Exactly solvable pieces for the SU(4) Heisenberg model on a partly bond-decorated Union Jack lattice, J = (1, 1/4)

SU(4) spins, each with four colours, sit on the infinite Union Jack lattice with an extra site on each bond of one kind. Its 2D cell has four sites (A, B, C1, C2), and C1(0,1) is C1 shifted by (0,1) cells. Each cell's eight bonds form two symmetry classes:
class 1, J₁ = 1: A–C1, A–C1(0,1), A–C2, A–C2(−1,0) (making a connected net)
class 2, J₂ = 1/4: A–B, A–B(−1,0), A–B(0,−1), A–B(−1,−1) (original bonds, making a connected net)
H = Σ J Pᵢⱼ counts each bond once, and Pᵢⱼ swaps two sites' colours. Bound the ground-state energy per site, e.

Decimal bounds are rounded outwards (lower ones down, upper ones up). Gaps and percentages come from the printed numbers.

Let pₖ be the mean of ⟨P⟩ over class k. The classes have 1 and 1 bonds per site, so e = p₁ + (1/4)p₂. An operator inequality on a small piece, averaged over its symmetry copies, constrains p₁ and p₂ in any state. Minimizing e under such constraints gives a lower bound. A piece's sites are numbered as listed. The sum C of all swaps within a set equals Σ (column − row) over the boxes of its Young diagram, which has at most four rows, and subsets' diagrams combine by the Littlewood–Richardson rule. Diagrams are given by row lengths, in the order of the C terms.

Single bonds allow −1 ≤ p₁, p₂ ≤ 1, so e ≥ −5/4, with the optimum p = (−1, −1).

Stars.
(a) On the four-arm star {A, C1, C2, C1(0,1), C2(−1,0)}, P₁₂+P₁₃+P₁₄+P₁₅ = C(1…5) − C(2…5) has minimum −3, at [2,1³] [2,1,1] (C = −5, −2), and next −2, for example at [2,2,1] [2,2] (C = −2, 0). Its four bonds of class 1 give 4p₁ ≥ −3, which the last optimum's −4 violates.
(b) On the eight-arm star {A, B, C1, C2, B(−1,0), B(0,−1), C1(0,1), C2(−1,0), B(−1,−1)}, P₁₂+P₁₃+P₁₄+P₁₅+P₁₆+P₁₇+P₁₈+P₁₉ = C(1…9) − C(2…9) has minimum −3, at [3,3,2,1] [3,3,2] (C = −3, 0), [4,2,2,1] [4,2,2] (C = −1, 2), [4,3,1,1] [4,3,1] (C = 1, 4) and others, and next −2. Its bonds 1–3, 1–4, 1–7, 1–8 (class 1) and 1–2, 1–5, 1–6, 1–9 (class 2) give 4p₁ + 4p₂ ≥ −3, which the last optimum's −8 violates.
By (a) and (b), e = (3/16)(4p₁) + (1/16)(4p₁ + 4p₂) ≥ −9/16 − 3/16 = −3/4, now at p = (−3/4, 0).

Complete multipartite pieces.
(c) On the complete bipartite graph of 2 + 3 sites {A, A(1,0), B, C2, B(0,−1)}, P₁₃+P₁₄+P₁₅+P₂₃+P₂₄+P₂₅ = C(1…5) − C(3…5) − C(1,2) has minimum −4, at [2,1³] [2,1] [1,1] (C = −5, 0, −1), and next −3, for example at [2,1³] [1³] [2] (C = −5, −3, 1). Its bonds 1–4, 2–4 (class 1) and 1–3, 1–5, 2–3, 2–5 (class 2) give 2p₁ + 4p₂ ≥ −4, which the last optimum's −3/2 satisfies.
They gain nothing, as p = (−3/4, 0) still satisfies all 3 inequalities kept for these pieces. The others are 4p₂ ≥ −4, from equal weights on the square {A, A(1,0), B, B(0,−1)} (opposite corners first); and 2p₁ + 2p₂ ≥ −4, from equal weights on the square {A, A(1,0), B, C2} (opposite corners first).

Trial states give upper bounds.
A group of n sites, antisymmetrized in n colours, has P = −1 inside. Between groups of n and m sites with s colours in common, ⟨P⟩ = s/(nm).
Colour {A, C1, C1(0,1)} with 1,2,3, {B} with 1, {C2, A(1,0), C2(1,0)} with 2,3,4 and {B(0,1)} with 1, and repeat by (1,1) and (1,−1). Then p₁ = (4 × (−1) + 4 × 2/9)/8 = −7/18 and p₂ = (4 × 0 + 4 × 1/3)/8 = 1/6, so e ≤ −25/72 < −0.3472.
Colour {A, B, C1, C2} with 1,2,3,4, and repeat in every cell. Then p₁ = (2 × (−1) + 2 × 1/4)/4 = −3/8 and p₂ = (−1 + 3 × 1/4)/4 = −1/16, so e ≤ −25/64 < −0.3906.
Random colours have e = 5/16, and the second state gains 45/64 on that.

Each row keeps the pieces above it, except in the last column. Gaps run from the exact fractions above to the −25/64 of the second state, relative to that gain.
pieces added | inequalities kept for these pieces (the strongest for each left side) | e ≥ | gap | e ≥ from these and single bonds
single bonds | 4 | −1.2500 | 122% | −1.2500
stars | 7 | −0.7500 | 51% | −0.7500
complete multipartite pieces | 3 | −0.7500 | 51% | −1.1250
The last column also rests on:
  for complete multipartite pieces, e = (7/8)p₁ + (1/16)(2p₁ + 4p₂) ≥ −7/8 − 1/4 = −9/8
Of the inequalities kept in all rows together, five aren't printed above, as no bound in the table needs them.

So −0.7500 ≤ e ≤ −0.3906. The second state leaves slack 3/2 in (a) and 5/4 in (b). Multiplied by 3/16 and 1/16, that is 78% and 22% of the gap of 23/64. With e ≤ −25/64, single bonds and the lettered inequalities force −0.750 ≤ p₁ ≤ −0.270; p₂ ≥ −0.480. Separable pairs have p₁ ≥ 0, so there are entangled bonds in class 1.

With unweighted pieces alone, the bound depends on the number of colours as follows:
colours | inequalities that decide | e ≥
2 | 4p₁ ≥ −1 (four-arm star); 4p₁ + 4p₂ ≥ −1 (eight-arm star) | −1/4
3 | 4p₁ ≥ −2 (four-arm star); 4p₁ + 4p₂ ≥ −2 (eight-arm star) | −1/2
4 | 4p₁ ≥ −3 (four-arm star); 4p₁ + 4p₂ ≥ −3 (eight-arm star) | −3/4
5 | p₁ ≥ −1 (bond); 4p₁ + 4p₂ ≥ −4 (eight-arm star) | −1
6 | p₁ ≥ −1 (bond); 4p₁ + 4p₂ ≥ −5 (eight-arm star) | −17/16
8 | p₁ ≥ −1 (bond); 4p₁ + 4p₂ ≥ −7 (eight-arm star) | −19/16